Two-sided bounds for a Dirac particle in a Woods–Saxon well

In the continuum in two dimensions (ħ = c = 1, unit mass), the radial Dirac equations are G′ + κG/r = (1 + E − V)F and F′ − κF/r = (1 − E + V)G, with V = −1.2/(1 + e^(r − 3)). Bound the lowest level above −1 for κ = −1/2, κ = −3/2 and κ = 1/2. Errors are relative to the binding energy 1 − E.

Bounds are rounded outwards (lower ones down, upper ones up). Errors come from the printed numbers.

Eliminating F shows that Q = ∫[(G′ + κG/r)²/(1 + E − V) + (1 − E + V)G²] dr vanishes on an eigenfunction. Its denominator is positive for E > −1, as V ≤ 0. Completing the square with any guess y(r) for −F/G gives Q ≥ ∫(1 + y²)(L − E)G² dr, where L = V + (1 − y² + y′ − 2κy/r)/(1 + y²). So E ≥ inf L. Since Q falls as E rises, any G with Q < 0 at a trial energy under 1 puts a level below it (Talman's minimax). Averages are taken in G². From a simple start, and with coefficients from convex optimization, each step adds the term that does best and can be rounded and proved in interval arithmetic, with near ties going to the shorter formula. A few of the others, picked by rank, are compared with it, using unrounded and uncertified optima. The tables give L at a few radii, the lower bound's error, and the time to round and prove it. Errors are measured from the middle of a validated node count's interval.

Take κ = −1/2.
1. With y = 0.2, L = V + (0.96 + 0.2/r)/1.04 ≥ 0.053, tightest at r ≈ 1.2.
2. Adding r/√(25 + r²) removes 84% of the error. That gain would be 92% as large with r/(25 + r²) and 31% with r/(0.5 + r). With y = 0.002 + 0.81r/√(25 + r²), y′ + y/r = 0.002/r + 0.81(50 + r²)/(25 + r²)^(3/2) and L ≥ 0.196, tightest at r ≈ 0.27 and 1.3.
3. Adding 1/(5 + r) removes 49% of the error. That gain would be 80% as large with e^(−0.2r) and under 1% with r/(1 + r²). With y = −1 + 1.66r/√(25 + r²) + 5.09/(5 + r), y′ + y/r = −1/r + 1.66(50 + r²)/(25 + r²)^(3/2) + 25.45/(r(5 + r)²) and L ≥ 0.209, tightest at r ≈ 2.0.
4. Adding r/(1 + r²) removes 64% of the error. That gain would be 95% as large with r e^(−r) and 25% with r/(0.2 + r). With y = −3 + 3.12r/√(25 + r²) + 15.04/(5 + r) + 0.1096r/(1 + r²), y′ + y/r = −3/r + 3.12(50 + r²)/(25 + r²)^(3/2) + 75.2/(r(5 + r)²) + 0.2192/(1 + r²)² and L ≥ 0.2177, tightest at r ≈ 0.82 and 2.3.
A node count gives 0.222577 < E < 0.222578.
step | L(0.2) | L(0.68) | L(1.4) | L(2.4) | L(4) | error | time
1 | 0.753 | 0.113 | 0.062 | 0.228 | 0.648 | 22% | 10 ms
2 | 0.200 | 0.200 | 0.197 | 0.240 | 0.429 | 3.4% | 80 ms
3 | 0.233 | 0.216 | 0.217 | 0.216 | 0.325 | 1.7% | 0.1 s
4 | 0.2194 | 0.2184 | 0.2220 | 0.2180 | 0.2770 | 0.63% | 0.4 s
G = √r e^(−0.62r) has ⟨V⟩ ≈ −0.91514 and ⟨0.62²/(1.264 − V)⟩ ≈ 0.17910, whose sum is below −0.736, so E ≤ 0.264 (5.3%). G = √r e^(−1.34√(r² + 9)) has ⟨V⟩ ≈ −0.9547751 and ⟨(1.34r/√(9 + r²))²/(1.22279 − V)⟩ ≈ 0.1775639, whose sum is below −0.77721, so E ≤ 0.22279 (0.027%). The Schrödinger equation gives about 0.223072, rest mass included, which these bounds exclude even without the node count.

Take κ = −3/2.
1. With y = 0.3, L = V + (0.91 + 0.9/r)/1.09 ≥ 0.369, tightest at r ≈ 1.9.
2. Adding r e^(−0.1r) removes 72% of the error. That gain would be 92% as large with r/(25 + r²). The constant drops out. With y = 0.186r e^(−0.1r), y′ + 3y/r = 0.0186(40 − r)e^(−0.1r) and L ≥ 0.482, tightest at r ≈ 1.9 and 12.
A node count gives 0.526173 < E < 0.526174.
step | L(0.6) | L(1.4) | L(2.2) | L(3.2) | L(5) | error | time
1 | 1.111 | 0.426 | 0.382 | 0.553 | 0.857 | 33% | 20 ms
2 | 0.561 | 0.498 | 0.487 | 0.564 | 0.674 | 9.3% | 70 ms
G = r^(3/2) e^(−0.84r) has ⟨V⟩ ≈ −0.75795 and ⟨0.84²/(1.553 − V)⟩ ≈ 0.31024, whose sum is below −0.447, so E ≤ 0.553 (5.7%). G = r^(3/2) e^(−1.74√(r² + 16)) has ⟨V⟩ ≈ −0.7998315 and ⟨(1.74r/√(16 + r²))²/(1.52674 − V)⟩ ≈ 0.3265682, whose sum is below −0.47326, so E ≤ 0.52674 (0.12%).

Take κ = 1/2.
1. With y = −0.8/r + 0.3, y′ − y/r = 1.6/r² − 0.3/r and L ≥ 0.35, tightest at r ≈ 0 and 2.0.
2. Adding e^(−0.5r) removes 79% of the error. That gain would be 99.9% as large with r/(25 + r²). With y = −0.5/r + 0.56 − 1.08e^(−0.5r), y′ − y/r = 1/r² − 0.56/r + 0.54(2 + r)e^(−0.5r)/r and L ≥ 0.461, tightest at r ≈ 0.83 and 2.5.
3. Adding r e^(−2r) removes 45% of the error. That gain would be 97% as large with r/(0.25 + r²). With y = −0.66/r + 0.596 − 1.07e^(−0.5r) + 0.65r e^(−2r), y′ − y/r = 1.32/r² − 0.596/r + 0.535(2 + r)e^(−0.5r)/r − 1.3r e^(−2r) and L ≥ 0.474, tightest at r ≈ 0.73, 2.2 and ∞.
A node count gives 0.489980 < E < 0.489981.
step | L(0.3) | L(1.2) | L(2) | L(3.1) | L(5) | error | time
1 | 0.720 | 0.492 | 0.350 | 0.496 | 0.822 | 27% | 50 ms
2 | 0.753 | 0.481 | 0.472 | 0.483 | 0.606 | 5.7% | 0.1 s
3 | 0.504 | 0.477 | 0.475 | 0.501 | 0.604 | 3.1% | 0.3 s
G = r^(3/2) e^(−0.84r) has ⟨V⟩ ≈ −0.75795 and ⟨(2/r − 0.84)²/(1.518 − V)⟩ ≈ 0.27579, whose sum is below −0.482, so E ≤ 0.518 (5.5%). G = r^(3/2) e^(−1.44√(r² + 9)) has ⟨V⟩ ≈ −0.7967733 and ⟨(2/r − 1.44r/√(9 + r²))²/(1.4903 − V)⟩ ≈ 0.2870639, whose sum is below −0.5097, so E ≤ 0.4903 (0.063%).

Without the node counts, the best bounds above put E(−3/2) − E(−1/2) between 0.259 and 0.310, and E(1/2) − E(−3/2) between −0.053 and 0.009, which leaves the sign of this spin–orbit splitting open.